H₄³⁺ as an irregular planar cluster: a two-sided bound from Temple's inequality, with the next level bounded by Sturmians

An electron moves around these fixed nuclei, with positions (x, y, z) in bohr:
  1: charge 1 at (−0.3, −1.2, 0)
  2: charge 1 at (1.7, 0, 0)
  3: charge 1 at (−1.3, 0.2, 0)
  4: charge 1 at (−0.1, 1.1, 0)
E is the ground-state energy. In atomic units, without the constant repulsion between the nuclei, H = −∇²/2 + V, where V is the sum over the nuclei of −(charge)/(distance from the nucleus). Write Δ for ∇².
A variational calculation with many Gaussians gives E ≈ −2.2759 (computed). It guides the search, but the proof does not rely on it. The task is to bound E from both sides, without a basis set. Proved bounds are rounded outwards at each step, and the window comes from the printed bounds.

Let E₁ be the next level among states that are even in z, as the lowest one is. On these states (H − E)(H − E₁) ≥ 0, as no level lies between. For a trial state with mean ⟨H⟩ < E₁ and variance σ² = ⟨H²⟩ − ⟨H⟩², that gives
  ⟨H⟩ − σ²/(E₁ − ⟨H⟩) ≤ E ≤ ⟨H⟩ (Temple's inequality).
E₁ may be replaced by a proved lower bound that is still above ⟨H⟩, but not by a variational estimate, which is too high. So first bound E₁ from below.

Let T = (k² − ∇²)/2. By the Birman–Schwinger principle, H has as many levels below −k²/2 as −kT⁻¹V has eigenvalues above k. For one nucleus of charge Z, that operator's eigenvalues are Z/n, and its eigenfunctions are the Sturmians of shell n, which are hydrogen-like orbitals that all have the exponent k. Keep the shells n ≤ N on each nucleus, and raise its other eigenvalues to Z/(N + 1). In the inner product ⟨f|T|g⟩, that gives
  −kT⁻¹V ≤ C + F,
where the number C is the sum of Z/(N + 1) over the nuclei, and F is the sum of Z(1/n − 1/(N + 1)) times the projection on each shell that is kept. F has finite rank, so its eigenvalues are those of a small matrix of the Sturmians' overlaps. These are polynomials times exponentials, such as (1 + kR) exp(−kR) for two 1s Sturmians a distance R apart. If C plus F's second largest eigenvalue on these states is at most k, then E₁ ≥ −k²/2. Here are the smallest such k, rounded up, as shells are added:
  N | size of the matrix | C | k | F's two largest eigenvalues | −k²/2, rounded down
  1 | 4 | 2.000 | 2.5 | 0.575, 0.499 | −3.13
  2 | 16 | 1.333 | 2.03 | 0.962, 0.688 | −2.07
  3 | 40 | 1.000 | 1.89 | 1.295, 0.879 | −1.79
At k = 1.89, the condition was verified in interval arithmetic, which proves E₁ ≥ −1.79.

Terms that are alike share a coefficient, and are written as sums:
  Σ is over all the nuclei
  Σ_C is over nucleus 3
  Σ_D is over nucleus 4
  Σ_K is over the pair (3, 4), 1.5 apart
  Σ_L is over the pair (1, 3), 1.7 apart
  Σ_M is over the pair (2, 4), 2.1 apart
  Σ_N is over the pair (1, 4), 2.3 apart
  Σ_O is over the pair (1, 2), 2.3 apart
  Σ_P is over the pair (2, 3), 3.0 apart
  Σ_T is over the triple (1, 3, 4)
Inside a sum, a, b and d are the electron's distances from the first, second and third nucleus. So |∇a| = 1 and Δa = 2/a, and c = ∇a·∇b is the cosine of the angle between the directions to the two nuclei. Also r² = x² + y² + z².

Now take ψ = P, with P a combination of Slater-like functions, so that Hψ = VP − ΔP/2. The variance is the mean square of Hψ/ψ − ⟨H⟩, the deviation of the local energy. The tables of regions show where that is large, but do not steer the search. Each round scans a fixed list of functions, with exponents and constants sized from the variational calculation, skipping any that are nearly combinations of those in use. Of the candidates that do not raise ⟨H⟩ too far, it keeps the one that gives the least σ². The others shown are sampled afterwards, favouring a low σ² or ⟨H⟩ but leaving out near-ties with the one kept. These rounds are only computed, and the last state is then treated rigorously.

Using the computed E, draw an exponent at random near 0.9√(−2E), and round it. Start with equal orbitals on all the nuclei, P = Σ(exp(−1.9a)).
Then ⟨H⟩ ≈ −2.059 and σ² ≈ 1.7. Temple's correction is about 1.7/0.27 ≈ 6.3.

Round 1. The variance comes from these regions:
  region | probability | share of σ² | mean deviation there
  within 0.5 of nucleus 1 | 6% | 22% | 1.4
  within 0.5 of nucleus 2 | 5% | 27% | 1.9
  within 0.5 of nucleus 3 | 7% | 18% | 1.0
  within 0.5 of nucleus 4 | 6% | 18% | 1.1
  in between | 75% | 15% | −0.4
  over 2 from every nucleus | 1% | under 0.5% | −0.31
Some of the candidates have these Laplacians:
  f = Σ_O((a + b) exp(−0.95a − 0.95b)), Δf = Σ_O((2/a − 1.9(a + b)/a + 2/b − 1.9(a + b)/b − 3.8(1 + c) + 1.805(1 + c)(a + b)) exp(−0.95a − 0.95b)).
  f = exp(−1.9√(3 + r²)), Δf = (3.61r²/(3 + r²) + 1.9r²/((3 + r²)√(3 + r²)) − 5.7/√(3 + r²)) exp(−1.9√(3 + r²)).
  f = Σ_C(exp(−1.9a)), Δf = Σ_C((3.61 − 3.8/a) exp(−1.9a)).
  f = Σ_N(ab exp(−1.5a − 1.5b)), Δf = Σ_N((2a/b + 2b/a − 6a − 6b + 2c + 4.5ab − 3ac − 3bc + 4.5abc) exp(−1.5a − 1.5b)).
  f = Σ_N((a + b) exp(−0.95a − 0.95b)), Δf = Σ_N((2/a − 1.9(a + b)/a + 2/b − 1.9(a + b)/b − 3.8(1 + c) + 1.805(1 + c)(a + b)) exp(−0.95a − 0.95b)).
With the coefficients that minimize σ² for each of the 90 candidates, the results include:
  function | its coefficient | ⟨H⟩ | σ²
  Σ_O((a + b) exp(−0.95a − 0.95b)) | 6.9 | −2.049 | 0.143
  exp(−1.9√(3 + r²)) | 35 | −2.238 | 0.0803
  Σ_C(exp(−1.9a)) | 0.36 | −2.072 | 1.69
  Σ_N(ab exp(−1.5a − 1.5b)) | 16 | −2.247 | 0.223
  Σ_N((a + b) exp(−0.95a − 0.95b)) | 5.6 | −2.239 | 0.0643
Keep Σ_N((a + b) exp(−0.95a − 0.95b)). Rounded, P = Σ(exp(−1.9a)) + 6 Σ_N((a + b) exp(−0.95a − 0.95b)).
Then ⟨H⟩ ≈ −2.24 and σ² ≈ 0.065. Temple's correction is about 0.065/0.45 ≈ 0.14.

Round 2. The variance comes from these regions:
  region | probability | share of σ² | mean deviation there
  within 0.5 of nucleus 1 | 4% | 1% | 0.05
  within 0.5 of nucleus 2 | 1% | 11% | 0.2
  within 0.5 of nucleus 3 | 3% | 27% | −0.8
  within 0.5 of nucleus 4 | 4% | 2% | −0.12
  in between | 84% | 53% | 0.01
  over 2 from every nucleus | 4% | 6% | 0.32
Some of the candidates have these Laplacians:
  f = Σ_L(exp(−0.38a − 1.52b)), Δf = Σ_L((−0.76/a − 3.04/b + 0.1444(17 + 8c)) exp(−0.38a − 1.52b)).
  f = Σ_P(exp(−0.38a − 1.52b)), Δf = Σ_P((−0.76/a − 3.04/b + 0.1444(17 + 8c)) exp(−0.38a − 1.52b)).
  f = Σ_M((a + b) exp(−0.95a − 0.95b)), Δf = Σ_M((2/a − 1.9(a + b)/a + 2/b − 1.9(a + b)/b − 3.8(1 + c) + 1.805(1 + c)(a + b)) exp(−0.95a − 0.95b)).
  f = Σ_D(exp(−1.9a)), Δf = Σ_D((3.61 − 3.8/a) exp(−1.9a)).
With the coefficients that minimize σ² for each of the 89 candidates, the results include:
  function | its coefficient | ⟨H⟩ | σ²
  Σ_L(exp(−0.38a − 1.52b)) | 2.3 | −2.253 | 0.0431
  Σ_P(exp(−0.38a − 1.52b)) | 3.7 | −2.256 | 0.0410
  Σ_M((a + b) exp(−0.95a − 0.95b)) | 0.90 | −2.234 | 0.0608
  Σ_D(exp(−1.9a)) | no gain (meaning under about 1%)
Keep Σ_P(exp(−0.38a − 1.52b)). Rounded, P = Σ(exp(−1.9a)) + 6 Σ_N((a + b) exp(−0.95a − 0.95b)) + 4 Σ_P(exp(−0.38a − 1.52b)).
Then ⟨H⟩ ≈ −2.257 and σ² ≈ 0.041. Temple's correction is about 0.041/0.47 ≈ 0.087.

Round 3. The variance comes from these regions:
  region | probability | share of σ² | mean deviation there
  within 0.5 of nucleus 1 | 3% | 2% | −0.09
  within 0.5 of nucleus 2 | 1% | 11% | 0.1
  within 0.5 of nucleus 3 | 5% | 14% | −0.06
  within 0.5 of nucleus 4 | 4% | 11% | −0.29
  in between | 84% | 54% | 0.01
  over 2 from every nucleus | 3% | 8% | 0.31
Some of the candidates have these Laplacians:
  f = Σ_P(exp(−1.52a − 0.38b)), Δf = Σ_P((−3.04/a − 0.76/b + 0.1444(17 + 8c)) exp(−1.52a − 0.38b)).
  f = Σ_N(exp(−0.95a − 0.95b)), Δf = Σ_N((−1.9/a − 1.9/b + 1.805(1 + c)) exp(−0.95a − 0.95b)).
  f = Σ_L(exp(−0.95a − 1.9b)), Δf = Σ_L((−1.9/a − 3.8/b + 0.9025(5 + 4c)) exp(−0.95a − 1.9b)).
With the coefficients that minimize σ² for each of the 88 candidates, the results include:
  function | its coefficient | ⟨H⟩ | σ²
  Σ_P(exp(−1.52a − 0.38b)) | −0.53 | −2.256 | 0.0405
  Σ_M((a + b) exp(−0.95a − 0.95b)) | no gain
  Σ_N(exp(−0.95a − 0.95b)) | 10 | −2.265 | 0.0247
  Σ_L(exp(−0.95a − 1.9b)) | no gain
  Σ_T(abd exp(−0.64a − 0.64b − 0.64d)) | −0.90 | −2.264 | 0.0291
Keep Σ_N(exp(−0.95a − 0.95b)). Rounded, P = Σ(exp(−1.9a)) + 5 Σ_N((a + b) exp(−0.95a − 0.95b)) + 6 Σ_P(exp(−0.38a − 1.52b)) + 10 Σ_N(exp(−0.95a − 0.95b)).
Then ⟨H⟩ ≈ −2.265 and σ² ≈ 0.025. Temple's correction is about 0.025/0.48 ≈ 0.052.

Round 4. The variance comes from these regions:
  region | probability | share of σ² | mean deviation there
  within 0.5 of nucleus 1 | 4% | 1% | −0.01
  within 0.5 of nucleus 2 | 1% | 8% | −0.1
  within 0.5 of nucleus 3 | 4% | 15% | −0.11
  within 0.5 of nucleus 4 | 4% | 10% | −0.21
  in between | 84% | 60% | 0.01
  over 2 from every nucleus | 3% | 6% | 0.22
Some of the candidates have these Laplacians:
  f = exp(−1.9√(1 + r²)), Δf = (3.61r²/(1 + r²) + 1.9r²/((1 + r²)√(1 + r²)) − 5.7/√(1 + r²)) exp(−1.9√(1 + r²)).
  f = Σ_K((a − b) exp(−1.9a)), Δf = Σ_K((2/a − 3.8(a − b)/a − 2/b + 3.8(c − 1) + 3.61(a − b)) exp(−1.9a)).
  f = x² exp(−3√(1 + r²)), Δf = (2 + 9r²x²/(1 + r²) + 3r²x²/((1 + r²)√(1 + r²)) − 21x²/√(1 + r²)) exp(−3√(1 + r²)).
  f = Σ_P(b² exp(−1.9a)), Δf = Σ_P((6 − 3.8b²/a + 3.61b² − 7.6bc) exp(−1.9a)).
  f = Σ_L(exp(−1.52a − 0.38b)), Δf = Σ_L((−3.04/a − 0.76/b + 0.1444(17 + 8c)) exp(−1.52a − 0.38b)).
With the coefficients that minimize σ² for each of the 87 candidates, the results include:
  function | its coefficient | ⟨H⟩ | σ²
  exp(−1.9√(1 + r²)) | −3.9 | −2.2653 | 0.0218
  Σ_K((a − b) exp(−1.9a)) | 0.42 | −2.2687 | 0.0185
  x² exp(−3√(1 + r²)) | 17 | −2.2689 | 0.0136
  Σ_P(b² exp(−1.9a)) | −0.031 | −2.2646 | 0.0230
  Σ_M((a + b) exp(−0.95a − 0.95b)) | 0.90 | −2.2660 | 0.0230
  Σ_L(exp(−1.52a − 0.38b)) | no gain
Keep x² exp(−3√(1 + r²)). Rounded, P = Σ(exp(−1.9a)) + 4 Σ_N((a + b) exp(−0.95a − 0.95b)) + 5 Σ_P(exp(−0.38a − 1.52b)) + 10 Σ_N(exp(−0.95a − 0.95b)) + 17x² exp(−3√(1 + r²)).
Then ⟨H⟩ ≈ −2.269 and σ² ≈ 0.014. Temple's correction is about 0.014/0.48 ≈ 0.029.

Round 5. The variance comes from these regions:
  region | probability | share of σ² | mean deviation there
  within 0.5 of nucleus 1 | 4% | 2% | 0.02
  within 0.5 of nucleus 2 | 1% | 10% | −0.08
  within 0.5 of nucleus 3 | 5% | 12% | −0.10
  within 0.5 of nucleus 4 | 4% | 13% | −0.20
  in between | 84% | 57% | 0.01
  over 2 from every nucleus | 2% | 6% | 0.18
Some of the candidates have these Laplacians:
  f = Σ_K((a² − b²) exp(−6a)), Δf = Σ_K((−36a + 12b²/a + 36a² − 36b² + 24bc) exp(−6a)).
  f = Σ_N(exp(−3a − 3b)), Δf = Σ_N((−6/a − 6/b + 18 + 18c) exp(−3a − 3b)).
  f = Σ_O(exp(−1.9a)/(1 + b)), Δf = Σ_O((−3.8/(a(1 + b)) + 3.61/(1 + b) − 2/(b(1 + b)²) + 3.8c/(1 + b)² + 2/(1 + b)³) exp(−1.9a)).
  f = Σ_N(exp(−0.38a − 1.52b)), Δf = Σ_N((−0.76/a − 3.04/b + 0.1444(17 + 8c)) exp(−0.38a − 1.52b)).
With the coefficients that minimize σ² for each of the 86 candidates, the results include:
  function | its coefficient | ⟨H⟩ | σ²
  Σ_K((a² − b²) exp(−6a)) | 0.061 | −2.2698 | 0.0116
  Σ_N(exp(−3a − 3b)) | −63 | −2.2691 | 0.0132
  Σ_O(exp(−1.9a)/(1 + b)) | −0.40 | −2.2694 | 0.0134
  Σ_N(exp(−0.38a − 1.52b)) | 1.6 | −2.2717 | 0.0113
Keep Σ_N(exp(−0.38a − 1.52b)). Rounded, P = Σ(exp(−1.9a)) + 4 Σ_N((a + b) exp(−0.95a − 0.95b)) + 6 Σ_P(exp(−0.38a − 1.52b)) + 10 Σ_N(exp(−0.95a − 0.95b)) + 20x² exp(−3√(1 + r²)) + 1.6 Σ_N(exp(−0.38a − 1.52b)).
Then ⟨H⟩ ≈ −2.272 and σ² ≈ 0.012. Temple's correction is about 0.012/0.48 ≈ 0.025.

Round 6. The variance comes from these regions:
  region | probability | share of σ² | mean deviation there
  within 0.5 of nucleus 1 | 3% | 1% | −0.04
  within 0.5 of nucleus 2 | 1% | 9% | −0.17
  within 0.5 of nucleus 3 | 5% | 14% | −0.07
  within 0.5 of nucleus 4 | 5% | 11% | −0.04
  in between | 84% | 59% | within ±0.005
  over 2 from every nucleus | 2% | 6% | 0.17
Some of the candidates have these Laplacians:
  f = Σ_D(exp(−1.9a)/(1 + a)), Δf = Σ_D((−3.8/(a(1 + a)) + 3.61/(1 + a) − 2/(a(1 + a)²) + 3.8/(1 + a)² + 2/(1 + a)³) exp(−1.9a)).
  f = Σ_D(a exp(−6a)), Δf = Σ_D((2/a − 24 + 36a) exp(−6a)).
  f = Σ_L(exp(−1.9a − 0.95b)), Δf = Σ_L((−3.8/a − 1.9/b + 0.9025(5 + 4c)) exp(−1.9a − 0.95b)).
With the coefficients that minimize σ² for each of the 85 candidates, the results include:
  function | its coefficient | ⟨H⟩ | σ²
  Σ_K((a² − b²) exp(−6a)) | 0.072 | −2.2725 | 0.00913
  Σ_D(exp(−1.9a)/(1 + a)) | −0.46 | −2.2732 | 0.00957
  Σ_D(a exp(−6a)) | 0.34 | −2.2719 | 0.0109
  Σ_L(exp(−1.9a − 0.95b)) | 1.0 | −2.2717 | 0.0110
Keep Σ_K((a² − b²) exp(−6a)). Rounded, P = Σ(exp(−1.9a)) + 4 Σ_N((a + b) exp(−0.95a − 0.95b)) + 7 Σ_P(exp(−0.38a − 1.52b)) + 10 Σ_N(exp(−0.95a − 0.95b)) + 15x² exp(−3√(1 + r²)) + 1.6 Σ_N(exp(−0.38a − 1.52b)) + 0.07 Σ_K((a² − b²) exp(−6a)).
Then ⟨H⟩ ≈ −2.272 and σ² ≈ 0.0092. Temple's correction is about 0.0092/0.48 ≈ 0.019.

Round 7. The variance comes from these regions:
  region | probability | share of σ² | mean deviation there
  within 0.5 of nucleus 1 | 3% | 2% | −0.06
  within 0.5 of nucleus 2 | 1% | 12% | −0.15
  within 0.5 of nucleus 3 | 5% | 3% | −0.02
  within 0.5 of nucleus 4 | 5% | 12% | −0.05
  in between | 84% | 63% | within ±0.005
  over 2 from every nucleus | 2% | 8% | 0.17
Some of the candidates have these Laplacians:
  f = Σ_N(exp(−0.95a − 1.9b)), Δf = Σ_N((−1.9/a − 3.8/b + 0.9025(5 + 4c)) exp(−0.95a − 1.9b)).
  f = y exp(−3√(3 + r²)), Δf = (9r²y/(3 + r²) + 3r²y/((3 + r²)√(3 + r²)) − 15y/√(3 + r²)) exp(−3√(3 + r²)).
  f = Σ_P((a + b) exp(−0.95a − 0.95b)), Δf = Σ_P((2/a − 1.9(a + b)/a + 2/b − 1.9(a + b)/b − 3.8(1 + c) + 1.805(1 + c)(a + b)) exp(−0.95a − 0.95b)).
  f = Σ_K(b exp(−1.9a)), Δf = Σ_K((2/b − 3.8b/a + 3.61b − 3.8c) exp(−1.9a)).
With the coefficients that minimize σ² for each of the 84 candidates, the results include:
  function | its coefficient | ⟨H⟩ | σ²
  Σ_N(exp(−0.95a − 1.9b)) | −11 | −2.2740 | 0.00714
  y exp(−3√(3 + r²)) | 32 | −2.2732 | 0.00841
  Σ_P((a + b) exp(−0.95a − 0.95b)) | no gain
  Σ_K(b exp(−1.9a)) | no gain
  Σ_T(abd exp(−0.64a − 0.64b − 0.64d)) | −0.43 | −2.2729 | 0.00766
Keep Σ_N(exp(−0.95a − 1.9b)). Rounded, P = Σ(exp(−1.9a)) + 2.6 Σ_N((a + b) exp(−0.95a − 0.95b)) + 8 Σ_P(exp(−0.38a − 1.52b)) + 14 Σ_N(exp(−0.95a − 0.95b)) + 16x² exp(−3√(1 + r²)) + 5.4 Σ_N(exp(−0.38a − 1.52b)) + 0.08 Σ_K((a² − b²) exp(−6a)) − 10 Σ_N(exp(−0.95a − 1.9b)).
Then ⟨H⟩ ≈ −2.274 and σ² ≈ 0.0073. Temple's correction is about 0.0073/0.48 ≈ 0.015.
One more round still finds a gain, but only seven rounds were planned, so stop here.

For the last state kept, integration with interval arithmetic on boxes, with separate bounds at the nuclei and far away, gives −2.2748 ≤ ⟨H⟩ ≤ −2.2733 and σ² ≤ 0.00735. Temple's correction is at most 0.00735/0.483 ≤ 0.0153, which proves −2.2901 ≤ E ≤ −2.2733, a window of 0.017.